CH₃⁸⁺ as a tall trigonal pyramid: a lower bound from the local energy, built term by term

An electron moves around these fixed nuclei, with positions (x, y, z) in bohr:
  1: charge 6 at (0, 0, 0.003)
  2: charge 1 at (0.111, 0, −0.237)
  3: charge 1 at (−0.055, 0.096, −0.237)
  4: charge 1 at (−0.055, −0.096, −0.237)
E is the ground-state energy. In atomic units, without the constant repulsion between the nuclei, H = −∇²/2 + V, where V is the sum over the nuclei of −(charge)/(distance from the nucleus). Write Δ for ∇².
A variational calculation with many Gaussians gives E ≈ −28.907 (computed). The task is to prove a lower bound without a basis set.

Terms that are alike share a coefficient, and are written as sums:
  Σ is over all the nuclei
  Σ_A is over nucleus 1
  Σ_B is over nuclei 2, 3 and 4
  Σ_K is over the pairs (2, 3), (2, 4) and (3, 4), 0.19 apart
  Σ_L is over the pairs (1, 2), (1, 3) and (1, 4), 0.26 apart
  Σ_T is over the triple (2, 3, 4)
  Σ_U is over the triples (1, 2, 3), (1, 2, 4) and (1, 3, 4)
Inside a sum, a, b and d are the electron's distances from the first, second and third nucleus. So |∇a| = 1 and Δa = 2/a, and c = ∇a·∇b is the cosine of the angle between the directions to the two nuclei. Also r² = x² + y² + z².

The local energy of φ = exp(−S) is
  W = Hφ/φ = V + ΔS/2 − |∇S|²/2.
For any state ψ, integration by parts gives ⟨ψ|H − W|ψ⟩ = ∫|∇ψ − ψ∇φ/φ|²/2 ≥ 0, so E ≥ inf W (Barta's inequality). Here S must be finite inside the region. It may have cusps, but no kink across a surface, which would add a delta function to W. W is concave in the coefficients of S, so optimizing them is a convex problem with one constraint for each configuration, and only a few constraints are active. Adding a multiple of f to S changes W at the rate Δf/2 − ∇S·∇f. It can raise the best bound by at most its coefficient times the sum of these rates, weighted by the active constraints' Lagrange multipliers. Limits are for ε → 0⁺. Where W diverges, the constraint is that its leading coefficient is not negative, and the rates are those of that coefficient. The rates use the printed coefficients. Multipliers and optimized values are only computed. The multipliers add up to 1, apart from those where W diverges, and negligible ones are left out. “Proved” means that W ≥ the bound was verified for all configurations by interval arithmetic on boxes, with 1/r as a coordinate far away, and with each pole bounded through its coefficient. Proved bounds are rounded down, and the gaps and their percentages come from the bounds and E as printed.

Start with S = α Σ_A(a) + β Σ_B(a), a product of orbitals on all the nuclei. W's poles at the nuclei must not be negative, so α ≥ 6 and β ≥ 1. But far away all the ∇a are parallel, so |∇S|² tends to at least 81, and the best bound is only −81/2. S needs each cusp only near its own nucleus.

Each new term comes from a scan of simple ones, with additive constants sized from the variational calculation. Every candidate in turn is added, with all the coefficients roughly optimized, and one is picked by how close its bound comes to the computed E, with a penalty for a long formula. The other candidates shown are sampled afterwards, favouring those that gain, but leaving out any that beat it or nearly tie. Pairs of the candidates shown are tried too, though some may be skipped. A pair is kept only if it looks clearly better than those tried that include the term picked and have no tiny coefficient. The search also tries dropping a term that it added earlier, or changing any additive constant in it. These tries are reported only when they are adopted.

Round 1. About 160 candidates are tried for a term γf, including these:
  f = Σ_K(ab/(a + b)), Δf = Σ_K(2a/(b(a + b)) + 2b/(a(a + b)) + 2c/(a + b) − 2a(2 + c)/(a + b)² − 2b(2 + c)/(a + b)² + 4ab(1 + c)/(a + b)³).
  f = ln(10 Σ_A(exp(−3a)) + Σ_B(exp(−3a))).
  f = Σ_T(1/(a + b + d)).
  f = ln(0.03 Σ_A(exp(−3a)) + Σ_B(exp(−3a))).
  f = ln(5 Σ_A(exp(−8a)) + Σ_B(exp(−8a))).
With all the coefficients optimized again:
  f | best γ | bound
  Σ_K(ab/(a + b)) | 0.24 | −35.4
  ln(10 Σ_A(exp(−3a)) + Σ_B(exp(−3a))) | −2.2 | −29.5
  Σ_T(1/(a + b + d)) | −0.031 | −36.7
  ln(0.03 Σ_A(exp(−3a)) + Σ_B(exp(−3a))) | −0.71 | −35.4
  ln(5 Σ_A(exp(−8a)) + Σ_B(exp(−8a))) | −0.32 | −30.1
Keep ln(10 Σ_A(exp(−3a)) + Σ_B(exp(−3a))), so that S = α Σ_A(a) + β Σ_B(a) + γ ln(10 Σ_A(exp(−3a)) + Σ_B(exp(−3a))).
With γ = −2.22, β = 0.05 and α = 0.26, E ≥ −29.49 is proved, which leaves a gap of 0.58 to the computed E.
At the optimum, the active constraints are:
  (1) (−0.139, 0.003, 0.008), 0.14 from nucleus 1: multiplier 0.84
  (2) (−0.071, 0.123, −0.304), 0.074 from nucleus 3: multiplier 0.16

Round 2. About 150 candidates are tried for a term δf, including these:
  f = ln(Σ(exp(−8a))), for which, with m for the sum, ∇m = Σ((−8 exp(−8a))∇a), Δm = Σ((64 − 16/a) exp(−8a)) and Δf = Δm/m − |∇m|²/m².
  f = Σ_L(ln(a + b)), Δf = Σ_L(2/(a(a + b)) + 2/(b(a + b)) − 2(1 + c)/(a + b)²).
  f = ln(0.2 Σ_A(exp(−3a)) + Σ_B(exp(−3a))).
  f = Σ_L(1/(a² + b²)), Δf = Σ_L(−12/(a² + b²)² + 8a²/(a² + b²)³ + 8b²/(a² + b²)³ + 16abc/(a² + b²)³).
With all the coefficients optimized again:
  f | rates at (1), (2) | weighted sum | best δ | bound
  ln(Σ(exp(−8a))) | 7.0, −24 | 2.0 | 0.015 | −29.46
  Σ_L(ln(a + b)) | −20, −28 | −21 | −0.021 | −29.08
  ln(0.2 Σ_A(exp(−3a)) + Σ_B(exp(−3a))) | 1.46, −6.86 | 0.13 | no gain (meaning under about 1% of what is left to gain)
  Σ_L(1/(a² + b²)) | 830, 850 | 830 | 0.00016 | −29.35
Keep Σ_L(ln(a + b)), so that S = α Σ_A(a) + β Σ_B(a) + γ ln(10 Σ_A(exp(−3a)) + Σ_B(exp(−3a))) + δ Σ_L(ln(a + b)).
With δ = −0.02, γ = −2.22, β = 0.107 and α = 0.38, E ≥ −29.084 is proved, which leaves a gap of 0.18.
At the optimum, the active constraints are:
  (1) (−0.154, 0, 0.053), 0.16 from nucleus 1: multiplier 0.55
  (2) (−0.09, 0.16, −0.33), 0.12 from nucleus 3: multiplier 0.3
  (3) (0, 0, −0.065), 0.068 from nucleus 1: multiplier 0.15

Round 3. About 140 candidates are tried for a term ηf, including these:
  f = Σ_T(ln(a + b + d)).
  f = ln(Σ(1/(0.5 + a))), for which, with m for the sum, ∇m = Σ((−1/(0.5 + a)²)∇a), Δm = Σ(2/(0.5 + a)³ − 2/(a(0.5 + a)²)) and Δf = Δm/m − |∇m|²/m².
  f = ln(Σ(1/(1 + a)⁴)), for which, with m for the sum, ∇m = Σ((−4/(1 + a)⁵)∇a), Δm = Σ(20/(1 + a)⁶ − 8/(a(1 + a)⁵)) and Δf = Δm/m − |∇m|²/m².
  f = Σ_B(ln(0.2 + a)), Δf = Σ_B(2/(a(0.2 + a)) − 1/(0.2 + a)²).
With all the coefficients optimized again:
  f | rates at (1), (2), (3) | weighted sum | best η | bound
  Σ_T(ln(a + b + d)) | −10, −12, 35 | −3.9 | −0.0065 | −29.064
  ln(Σ(1/(0.5 + a))) | 3.0, 2.4, −12 | 0.57 | 0.16 | −29.009
  ln(Σ(1/(1 + a)⁴)) | 6.7, 4.4, −25 | 1.3 | 0.073 | −29.025
  Σ_B(ln(0.2 + a)) | −17, −12, 56 | −4.6 | −0.0096 | −29.057
Keep ln(Σ(1/(0.5 + a))), so that S = α Σ_A(a) + β Σ_B(a) + γ ln(10 Σ_A(exp(−3a)) + Σ_B(exp(−3a))) + δ Σ_L(ln(a + b)) + η ln(Σ(1/(0.5 + a))).
With η = 0.16, δ = −0.018, γ = −2.29, β = 0.1386 and α = 0.264, E ≥ −29.013 is proved, which leaves a gap of 0.11.
At the optimum, the active constraints are:
  (1) (−0.18, 0, 0.05), 0.19 from nucleus 1: multiplier 0.83
  (2) (0, 0, −0.11), 0.11 from nucleus 1: multiplier 0.14
  (3) (−0.09, 0.15, −0.28), 0.077 from nucleus 3: multiplier 0.03
  (4) (ε − 0.055, 0.096, −0.237), on nucleus 3: εW → β − 0.451γ + 3.78δ − 0.645η − 1 (to three digits), multiplier 1.5
  (5) (ε, 0, 0.003), on nucleus 1: εW → α − 2.64γ + 11.3δ − 0.675η − 6 (to three digits), multiplier 0.56

Round 4. About 130 candidates are tried for a term ζf, including these:
  f = z²/(0.1 + r²), Δf = 2/(0.1 + r²) − 14z²/(0.1 + r²)² + 8r²z²/(0.1 + r²)³.
  f = Σ_A(ln(0.05 + a²)), Δf = Σ_A(6/(0.05 + a²) − 4a²/(0.05 + a²)²).
  f = Σ_L(a/(a + b)), Δf = Σ_L(2/(a(a + b)) − 2(2 + c)/(a + b)² − 2a/(b(a + b)²) + 4a(1 + c)/(a + b)³).
  f = ln(Σ(exp(−5a))), for which, with m for the sum, ∇m = Σ((−5 exp(−5a))∇a), Δm = Σ((25 − 10/a) exp(−5a)) and Δf = Δm/m − |∇m|²/m².
  f = Σ_A(ln(0.01 + a²)), Δf = Σ_A(6/(0.01 + a²) − 4a²/(0.01 + a²)²).
One more from the sample is left out, because its weighted sum of rates is unreliable.
With all the coefficients optimized again:
  f | rates at (1), (2), (3), (4), (5) | weighted sum | best ζ | bound
  z²/(0.1 + r²) | 5.1, −5.1, −9.3, 0, 0 | 3.2 | 0.00095 | −29.007
  Σ_A(ln(0.05 + a²)) | −3.86, 25.5, −16.9, 0, 0 | −0.14 | no gain
  Σ_L(a/(a + b)) | −6.1, −13, −9.2, −3.8, 11 | −6.7 | −0.00064 | −29.007
  ln(Σ(exp(−5a))) | 11.4, −27.0, −9.33, −2.46, −2.78 | 0.16 | no gain
  Σ_A(ln(0.01 + a²)) | −24, 39, −26, 0, 0 | −15 | −0.0033 | −28.986
Keep Σ_A(ln(0.01 + a²)), so that S = α Σ_A(a) + β Σ_B(a) + γ ln(10 Σ_A(exp(−3a)) + Σ_B(exp(−3a))) + δ Σ_L(ln(a + b)) + η ln(Σ(1/(0.5 + a))) + ζ Σ_A(ln(0.01 + a²)).
With ζ = −0.0033, η = 0.21, δ = −0.0156, γ = −2.34, β = 0.1398 and α = 0.174, E ≥ −28.989 is proved, which leaves a gap of 0.082.
At the optimum, the active constraints are:
  (1) (−0.22, 0, 0), 0.22 from nucleus 1: multiplier 0.67
  (2) (0, 0, −0.08), 0.083 from nucleus 1: multiplier 0.14
  (3) (−0.001, 0, 0.083), 0.080 from nucleus 1: multiplier 0.11
  (4) (−0.09, 0.15, −0.28), 0.077 from nucleus 3: multiplier 0.07
  (5) (0, 0, 1/ε), far away: multiplier 0.01
  (6) (ε − 0.055, 0.096, −0.237), on nucleus 3: εW → β − 0.451γ + 3.78δ − 0.645η − 1 (to three digits), multiplier 1.1

Round 5. About 120 candidates are tried for a term κf, including these:
  f = ln(Σ(1/(0.1 + a)²)), for which, with m for the sum, ∇m = Σ((−2/(0.1 + a)³)∇a), Δm = Σ(6/(0.1 + a)⁴ − 4/(a(0.1 + a)³)) and Δf = Δm/m − |∇m|²/m².
  f = Σ_T(ln(a + b + d)).
  f = Σ_K(ln(0.01 + (a − b)²)), Δf = Σ_K(4(a − b)/(a(0.01 + (a − b)²)) − 4(a − b)/(b(0.01 + (a − b)²)) + 4(1 − c)/(0.01 + (a − b)²) + 8(a − b)²(c − 1)/(0.01 + (a − b)²)²).
  f = Σ_L(1/(0.1 + ab)), Δf = Σ_L(−2a/(b(0.1 + ab)²) − 2b/(a(0.1 + ab)²) − 2c/(0.1 + ab)² + 2a²/(0.1 + ab)³ + 2b²/(0.1 + ab)³ + 4abc/(0.1 + ab)³).
With all the coefficients optimized again:
  f | rates at (1), (2), (3), (4), (5), (6) | weighted sum | best κ | bound
  ln(Σ(1/(0.1 + a)²)) | 20, −12, −7.1, −11, 0, −15 | −6.3 | no gain
  Σ_T(ln(a + b + d)) | −9.40, 37.6, −14.8, −3.95, 0, 2.61 | −0.068 | no gain
  Σ_K(ln(0.01 + (a − b)²)) | −9.6, 300, 96, −78, 0, −16 | 23 | 0.00015 | −28.984
  Σ_L(1/(0.1 + ab)) | 190, −270, −210, 32, 0, −26 | 40 | 0.00066 | −28.971
Keep Σ_L(1/(0.1 + ab)), so that S = α Σ_A(a) + β Σ_B(a) + γ ln(10 Σ_A(exp(−3a)) + Σ_B(exp(−3a))) + δ Σ_L(ln(a + b)) + η ln(Σ(1/(0.5 + a))) + ζ Σ_A(ln(0.01 + a²)) + κ Σ_L(1/(0.1 + ab)).
With κ = 0.0007, ζ = −0.002, η = 0.16, δ = −0.0175, γ = −2.34, β = 0.1332 and α = 0.184, E ≥ −28.975 is proved, which leaves a gap of 0.068.
At the optimum, the active constraints are:
  (1) (−0.25, 0, −0.02), 0.25 from nucleus 1: multiplier 0.7
  (2) (0, 0, −0.11), 0.11 from nucleus 1: multiplier 0.15
  (3) (0, 0, 0.05), 0.047 from nucleus 1: multiplier 0.09
  (4) (−0.085, 0.148, −0.276), 0.072 from nucleus 3: multiplier 0.06
  (5) (ε − 0.055, 0.096, −0.237), on nucleus 3: εW → β − 0.451γ + 3.78δ − 0.645η − 26.4κ − 1 (to three digits), multiplier 0.71

Round 6. About 110 candidates are tried for a term νf, including these:
  f = 1/Σ(1/(0.1 + a)), for which, with m for the sum, ∇m = Σ((−1/(0.1 + a)²)∇a), Δm = Σ(2/(0.1 + a)³ − 2/(a(0.1 + a)²)) and Δf = 2|∇m|²/m³ − Δm/m².
  f = Σ_K(ln(0.05 + ab)), Δf = Σ_K(2a/(b(0.05 + ab)) + 2b/(a(0.05 + ab)) + 2c/(0.05 + ab) − a²/(0.05 + ab)² − b²/(0.05 + ab)² − 2abc/(0.05 + ab)²).
  f = Σ_A(ln(0.05 + a²)).
  f = Σ_L(ln(0.1 + (a − b)²)), Δf = Σ_L(4(a − b)/(a(0.1 + (a − b)²)) − 4(a − b)/(b(0.1 + (a − b)²)) + 4(1 − c)/(0.1 + (a − b)²) + 8(a − b)²(c − 1)/(0.1 + (a − b)²)²).
One more from the sample is left out, because its weighted sum of rates is unreliable.
With all the coefficients optimized again:
  f | rates at (1), (2), (3), (4), (5) | weighted sum | best ν | bound
  1/Σ(1/(0.1 + a)) | −0.68, 0.91, 2.6, 0.86, 0.26 | 0.13 | 0.17 | −28.962
  Σ_K(ln(0.05 + ab)) | −32.3, 114, −49.0, 51.3, 7.68 | −1.4 | −0.0012 | −28.970
  Σ_A(ln(0.05 + a²)) | −12.8, 25.5, 43.3, −16.7, 0 | −2.2 | −0.0039 | −28.965
  Σ_L(ln(0.1 + (a − b)²)) | 18, 110, −160, −28, −3.1 | 11 | 0.0039 | −28.948
Keep Σ_L(ln(0.1 + (a − b)²)), so that S = α Σ_A(a) + β Σ_B(a) + γ ln(10 Σ_A(exp(−3a)) + Σ_B(exp(−3a))) + δ Σ_L(ln(a + b)) + η ln(Σ(1/(0.5 + a))) + ζ Σ_A(ln(0.01 + a²)) + κ Σ_L(1/(0.1 + ab)) + ν Σ_L(ln(0.1 + (a − b)²)).
With ν = 0.004, κ = 0.0007, ζ = −0.002, η = 0.17, δ = −0.017, γ = −2.444, β = 0.1081 and α = −0.049, E ≥ −28.95 is proved, which leaves a gap of 0.043.
At the optimum, the active constraints are:
  (1) (−0.243, 0, 0.015), 0.24 from nucleus 1: multiplier 0.634
  (2) (−0.001, 0, −0.183), 0.12 from nuclei 2, 3 and 4: multiplier 0.16
  (3) (−0.001, 0.001, 0.055), 0.052 from nucleus 1: multiplier 0.1
  (4) (−0.1, 0.17, −0.29), 0.10 from nucleus 3: multiplier 0.06
  (5) (0, 0, −0.047), 0.050 from nucleus 1: multiplier 0.04
  (6) (0, 0, 1/ε), far away: multiplier 0.006

Round 7. About 100 candidates are tried for a term τf, including these:
  f = ln(0.05 + r²), Δf = 6/(0.05 + r²) − 4r²/(0.05 + r²)².
  f = Σ_L(1/(a² + b²)).
  f = Σ_L(a/(a + b)).
  f = Σ_U(1/(a + b + d)).
  f = Σ_K(1/(0.1 + ab)), Δf = Σ_K(−2a/(b(0.1 + ab)²) − 2b/(a(0.1 + ab)²) − 2c/(0.1 + ab)² + 2a²/(0.1 + ab)³ + 2b²/(0.1 + ab)³ + 4abc/(0.1 + ab)³).
With all the coefficients optimized again:
  f | rates at (1), (2), (3), (4), (5), (6) | weighted sum | best τ | bound
  ln(0.05 + r²) | −12.5, 7.57, 40.0, −17.7, 47.1, 0 | −1.9 | −0.0025 | −28.944
  Σ_L(1/(a² + b²)) | 640, −3000, 1200, 730, −5600, 0 | −130 | no gain
  Σ_L(a/(a + b)) | −5.69, −50.5, 59.3, −3.67, 116, 0 | −1.3 | no gain
  Σ_U(1/(a + b + d)) | 49, −310, 44, 67, −390, 0 | −26 | −0.00013 | −28.946
  Σ_K(1/(0.1 + ab)) | 170, −460, 230, −15, −460, 0 | 38 | 0.00026 | −28.942
Keep Σ_K(1/(0.1 + ab)), so that S = α Σ_A(a) + β Σ_B(a) + γ ln(10 Σ_A(exp(−3a)) + Σ_B(exp(−3a))) + δ Σ_L(ln(a + b)) + η ln(Σ(1/(0.5 + a))) + ζ Σ_A(ln(0.01 + a²)) + κ Σ_L(1/(0.1 + ab)) + ν Σ_L(ln(0.1 + (a − b)²)) + τ Σ_K(1/(0.1 + ab)).
With τ = 0.00026, ν = 0.004, κ = 0.00074, ζ = −0.0016, η = 0.167, δ = −0.0166, γ = −2.456, β = 0.109 and α = −0.087, E ≥ −28.944 is proved, which leaves a gap of 0.037.

In all, S = −0.087 Σ_A(a) + 0.109 Σ_B(a) − 2.456 ln(10 Σ_A(exp(−3a)) + Σ_B(exp(−3a))) − 0.0166 Σ_L(ln(a + b)) + 0.167 ln(Σ(1/(0.5 + a))) − 0.0016 Σ_A(ln(0.01 + a²)) + 0.00074 Σ_L(1/(0.1 + ab)) + 0.004 Σ_L(ln(0.1 + (a − b)²)) + 0.00026 Σ_K(1/(0.1 + ab))
gives E ≥ −28.944. The gap is 0.13% of the binding energy, −E.